A sum of squares for three coupled anharmonic coordinates

(a) A particle in three dimensions has H = −∇² + V with V = 4x⁴ + 4z⁴ − 2x²z − xy + y²/4 (ħ²/2m = 1). E₀ is its lowest energy. Enclose E₀ between a sum of squares and a Gaussian.
(b) As in (a), with V = 4x⁴ + 4z⁴ − 2x²z − xy + y²/2.
(c) As in (a), with V = 4x⁴ + 4z⁴ − 2x²z − xy + 2y².

Bounds are rounded outwards (lower ones down, upper ones up). Gaps and percentages come from the rounded numbers as printed.

(a) For any real vector field W, H = ΣAᵢ†Aᵢ + U with Aᵢ = ∂ᵢ + Wᵢ and U = V + div W − |W|². So E₀ ≥ min U.

W = (x/3, y/3, z/3) has div W = 1 and |W|² = x²/9 + y²/9 + z²/9, so
  U = 4x⁴ + 4z⁴ − 2x²z − x²/9 − xy + 5y²/36 − z²/9 + 1
    = 4(x² − z²/4 − z/8 − 19/72)² + (15/4)(z² − z/30 − 59/270)² + 2(xz − x/4)² + (15/8)(x − 4y/15)² + y²/180 + (14/15)(z − 43/252)² + 779/1512
and E₀ ≥ 779/1512 > 0.51.

W = (x, y/4, 3z/2) has div W = 11/4 and |W|² = x² + y²/16 + 9z²/4, so
  U = 4x⁴ + 4z⁴ − 2x²z − x² − xy + 3y²/16 − 9z²/4 + 11/4
    = 4(x² − z²/16 − 3z/16 − 5/16)² + (255/64)(z² − z/85 − 31/85)² + (1/2)(xz − x/2)² + (11/8)(x − 4y/11)² + y²/176 + (61/170)(z − 171/244)² + 3227/1952
and E₀ ≥ 3227/1952 > 1.65.

W = (13x/8 − y/4, 3y/8 − x/4, 7z/4 − 3/16) has div W = 15/4 and |W|² = 173x²/64 − xy + 13y²/64 + 49z²/16 − 21z/32 + 9/256, so
  U = 4x⁴ + 4z⁴ − 2x²z − 173x²/64 + 3y²/64 − 49z²/16 + 21z/32 + 951/256
    = 4(x² − z/4 − 173/512)² + 4(z² − 57/128)² + 3y²/64 + (1/4)(z − 5/128)² + 80759/32768
and E₀ ≥ 80759/32768 > 2.46.

Upper bound. Let ψ² be Gaussian with covariance C = [[α, κ, 0], [κ, β, 0], [0, 0, δ]] and mean (0, 0, z₀), so that its kinetic energy is tr C⁻¹/4. Here ⟨V⟩ = 12α² + 4z₀⁴ + 24z₀²δ + 12δ² − 2z₀α − κ + β/4. With α = 1/4, β = 5/4, δ = 1/4, κ = 1/8 and z₀ = 1/20, E₀ ≤ (20/19 + 4/19 + 1) + (3/4 + 30601/40000 − 1/40 − 1/8 + 5/16) < 3.95.

So 2.46 ≤ E₀ ≤ 3.95, a gap of 38% of the zero-point energy (3.93). Numerically (uncertified) E₀ ≈ 3.804. On the same scale the lower bounds 0.51, 1.65 and 2.46 miss it by 84%, 55% and 34%, and the upper by 3.7%.

(b) W = (x/2, y/2, z/2) has div W = 3/2 and |W|² = x²/4 + y²/4 + z²/4, so
  U = 4x⁴ + 4z⁴ − 2x²z − x²/4 − xy + y²/4 − z²/4 + 3/2
    = 4(x² − z/4 − 5/32)² + 4(z² − 5/32)² + (x − y/2)² + (3/4)(z − 5/24)² + 977/768
and E₀ ≥ 977/768 > 1.27.

W = (x, y/2, 3z/2) has div W = 3 and |W|² = x² + y²/4 + 9z²/4, so
  U = 4x⁴ + 4z⁴ − 2x²z − x² − xy + y²/4 − 9z²/4 + 3
    = 4(x² − z/4 − 1/4)² + 4(z² − 13/32)² + (x − y/2)² + (3/4)(z − 1/3)² + 1541/768
and E₀ ≥ 1541/768 > 2.00.

W = (8x/5 − y/5, 3y/5 − x/5, 8z/5 − 1/5) has div W = 19/5 and |W|² = 13x²/5 − 22xy/25 + 2y²/5 + 64z²/25 − 16z/25 + 1/25, so
  U = 4x⁴ + 4z⁴ − 2x²z − 13x²/5 − 3xy/25 + y²/10 − 64z²/25 + 16z/25 + 94/25
    = 4(x² − z/4 − 7/20)² + 4(z² − 37/100)² + (1/5)(x − 3y/10)² + 41y²/500 + (3/20)(z − 1/5)² + 6791/2500
and E₀ ≥ 6791/2500 > 2.71.

Upper bound. Here ⟨V⟩ = 12α² + 4z₀⁴ + 24z₀²δ + 12δ² − 2z₀α − κ + β/2. With α = 1/4, β = 3/4, δ = 1/4, κ = 1/16 and z₀ = 1/20, E₀ ≤ (48/47 + 16/47 + 1) + (3/4 + 30601/40000 − 1/40 − 1/16 + 3/8) < 4.17.

So 2.71 ≤ E₀ ≤ 4.17, a gap of 36% of the zero-point energy (4.07). Numerically (uncertified) E₀ ≈ 4.028. On the same scale the lower bounds 1.27, 2.00 and 2.71 miss it by 68%, 50% and 32%, and the upper by 3.5%.

(c) W = (5x/4, 5y/4, 5z/4) has div W = 15/4 and |W|² = 25x²/16 + 25y²/16 + 25z²/16, so
  U = 4x⁴ + 4z⁴ − 2x²z − 25x²/16 − xy + 7y²/16 − 25z²/16 + 15/4
    = 4(x² − z²/8 − z/8 − 41/128)² + (63/16)(z² − z/63 − 305/1008)² + (xz − x/2)² + (3/4)(x − 2y/3)² + 5y²/48 + (55/126)(z − 361/880)² + 81823/28160
and E₀ ≥ 81823/28160 > 2.90.

W = (8x/5 − 3y/20, 7y/5 − 3x/20, 17z/10 − 1/5) has div W = 47/10 and |W|² = 1033x²/400 − 9xy/10 + 793y²/400 + 289z²/100 − 17z/25 + 1/25, so
  U = 4x⁴ + 4z⁴ − 2x²z − 1033x²/400 − xy/10 + 7y²/400 − 289z²/100 + 17z/25 + 233/50
    = 4(x² − z/4 − 1113/3200)² + 4(z² − 329/800)² + (1/5)(x − y/4)² + y²/200 + (3/20)(z − 5/96)² + 134369/38400
and E₀ ≥ 134369/38400 > 3.49.

W = (3x/2 − y/6, 4y/3 − x/6, −x²/6 + 5z/3 − 1/8) has div W = 9/2 and |W|² = x⁴/36 − 5x²z/9 + 167x²/72 − 17xy/18 + 65y²/36 + 25z²/9 − 5z/12 + 1/64, so
  U = 143x⁴/36 + 4z⁴ − 13x²z/9 − 167x²/72 − xy/18 + 7y²/36 − 25z²/9 + 5z/12 + 287/64
    = (143/36)(x² − 2z/11 − 179/572)² + 4(z² − 53/144)² + (1/6)(x − y/6)² + 41y²/216 + (7/198)(z − 1/2)² + 238883/67392
and E₀ ≥ 238883/67392 > 3.54.

Upper bound. Here ⟨V⟩ = 12α² + 4z₀⁴ + 24z₀²δ + 12δ² − 2z₀α − κ + 2β. With α = 1/5, β = 2/5, δ = 1/5, κ = 0 and z₀ = 0, E₀ ≤ (5/4 + 5/8 + 5/4) + (12/25 + 12/25 + 4/5) = 977/200 < 4.89.

So 3.54 ≤ E₀ ≤ 4.89, a gap of 28% of the zero-point energy (4.76). Numerically (uncertified) E₀ ≈ 4.753. On the same scale the lower bounds 2.90, 3.49 and 3.54 miss it by 39%, 27% and 25%, and the upper by 2.9%.